Quantum Max Cut on a graph with 7 vertices and 12 edges

On 7 qubits, hᵢⱼ = (1 − SWAPᵢⱼ)/2 projects on a singlet. Bound the top eigenvalue λ of Σ hᵢⱼ over the 12 edges 1–2, 1–5, 2–3, 2–4, 2–7, 3–4, 3–5, 4–5, 4–6, 5–6, 5–7, 6–7.

Bounds are rounded outwards (lower ones down, upper ones up). Percentages come from the printed bounds, and the share of λ that the matching achieves is rounded down.

Any state's score bounds λ from below. A maximum cut, {1,3,4,7} | {2,5,6}, misses 3–4, 5–6, and scores 10/2 as a product state. Singlets on the matching 2–7, 3–5, 4–6 leave 1/4 on the other edges, and score 3 + 9/4 = 5.25.

From above, a star of d edges has Σh ≤ (d+1)/2, so the positive parts of 2⟨h⟩ − 1 form a fractional matching. Its dual, yᵢ + yⱼ ≥ 1 with y = 1/2 on every vertex, gives λ ≤ (12 + 3.5)/2 = 7.75.

Squares of Hermitian operators are nonnegative, and expand by h² = h and {hᵢⱼ, hᵢₖ} = (hᵢⱼ + hᵢₖ − hⱼₖ)/2.
  (4 − 2h₁₂ − 3h₁₅)² = 16 − 9h₁₂ − 12h₁₅ − 3h₂₅, weight 17
  (6 − 3(h₁₂ + h₂₇) − 2(h₂₃ + h₂₄))² = 36 − 16.5(h₁₂ + h₂₇) − 12(h₂₃ + h₂₄) − 3(h₁₃ + h₁₄ + h₃₇ + h₄₇) − 4.5h₁₇ − 2h₃₄, weight 25
  (8 − 4(h₁₂ + h₂₇) − 3h₂₃ − 2h₂₄)² = 64 − 30(h₁₂ + h₂₇) − 24h₂₃ − 17h₂₄ − 6(h₁₃ + h₃₇) − 4(h₁₄ + h₄₇) − 8h₁₇ − 3h₃₄, weight 12
  (4 − h₂₄ − 2(h₃₄ + h₄₅ + h₄₆))² = 16 − 4h₂₄ − 7(h₃₄ + h₄₅ + h₄₆) − (h₂₃ + h₂₅ + h₂₆) − 2(h₃₅ + h₃₆ + h₅₆), weight 28
  (7 − 4h₁₅ − 3(h₃₅ + h₅₇) − (h₄₅ + h₅₆))² = 49 − 24h₁₅ − 19.5(h₃₅ + h₅₇) − 7.5(h₄₅ + h₅₆) − 6(h₁₃ + h₁₇) − 2(h₁₄ + h₁₆) − 1.5(h₃₄ + h₃₆ + h₄₇ + h₆₇) − 4.5h₃₇ − 0.5h₄₆, weight 30
  (8 − 5(h₄₆ + h₆₇) − 4h₅₆)² = 64 − 32.5(h₄₆ + h₆₇) − 28h₅₆ − 10(h₄₅ + h₅₇) − 12.5h₄₇, weight 22
  (7 − 4(h₂₇ + h₆₇) − 3h₅₇)² = 49 − 26(h₂₇ + h₆₇) − 21h₅₇ − 6(h₂₅ + h₅₆) − 8h₂₆, weight 6
  (3 − 2(h₂₃ + h₂₄ + h₃₄))² = 9 − 6(h₂₃ + h₂₄ + h₃₄), weight 52
  (3 − 2(h₃₄ + h₃₅ + h₄₅))² = 9 − 6(h₃₄ + h₃₅ + h₄₅), weight 48
The weighted sum is ≥ 0, with constant 17×16 + 25×36 + 12×64 + 28×16 + 30×49 + 22×64 + 6×49 + 52×9 + 48×9 = 6460. Dropping non-edges, each coefficient of −h should reach 928:
  1–2: 17×9 + 25×16.5 + 12×30 = 925.5, short by 2.5
  1–5: 17×12 + 30×24 = 924, short by 4
  2–3: 25×12 + 12×24 + 28×1 + 52×6 = 928
  2–4: 25×12 + 12×17 + 28×4 + 52×6 = 928
  2–7: 25×16.5 + 12×30 + 6×26 = 928.5
  3–4: 25×2 + 12×3 + 28×7 + 30×1.5 + 52×6 + 48×6 = 927, short by 1
  3–5: 28×2 + 30×19.5 + 48×6 = 929
  4–5: 28×7 + 30×7.5 + 22×10 + 48×6 = 929
  4–6: 28×7 + 30×0.5 + 22×32.5 = 926, short by 2
  5–6: 28×2 + 30×7.5 + 22×28 + 6×6 = 933
  5–7: 30×19.5 + 22×10 + 6×21 = 931
  6–7: 30×1.5 + 22×32.5 + 6×26 = 916, short by 12
Since h ≤ 1, λ ≤ (6460 + 21.5)/928 < 6.9844.

Diagonalization certifies 6.52637 ≤ λ ≤ 6.52638. Measured from the lower end, the stars are 19% off and these squares 7.0%. At level k of a hierarchy, a semidefinite program finds the best sum of squares of degree-k polynomials in Paulis or swaps:
  Pauli level 1 (21 moments): λ ≤ 9.0523, 39% off
  swap level 1 (126 moments): λ ≤ 6.5414, 0.23% off
  Pauli level 2 (126 moments): λ ≤ 6.5297, 0.051% off
  swap level 2 (231 moments, 2 s): λ ≤ 6.52638, <0.001% off

Uncertified ⟨h⟩ at swap level 1 (in brackets, the top eigenstate): 0.67 (0.65) on 1–2, 0.69 (0.67) on 1–5, 0.53 (0.57) on 2–3, 0.52 (0.53) on 2–4, 0.64 (0.64) on 2–7, 0.27 (0.20) on 3–4, 0.64 (0.66) on 3–5, 0.42 (0.43) on 4–5, 0.82 (0.84) on 4–6, 0.15 (0.15) on 5–6, 0.57 (0.57) on 5–7, 0.63 (0.62) on 6–7. The relaxation puts 7.543 on the 21 pairs within {1…7}, where a total spin ≥ 1/2 allows (7 − 1)(7 + 3)/8 = 7.5. That constraint alone gives 6.5385, closing 19% of the gap.

Total spin 7/2 scores 0. For each lower total spin S, the top eigenvalue, and its bound from swap level 1 with ⟨hS²⟩ = S(S+1)⟨h⟩ imposed:
  S = 5/2, irrep [6,1], dimension 7 − 1 = 6: 3.305; bound 3.305
  S = 3/2, irrep [5,2], dimension 21 − 7 = 14: 5.572; bound 5.575
  S = 1/2, irrep [4,3], dimension 35 − 21 = 14: 6.526; bound 6.530
Only S = 1/2 has a bound reaching λ.

By the printed squares alone, the matching achieves 5.25/6.9844 ≥ 75.1% of λ.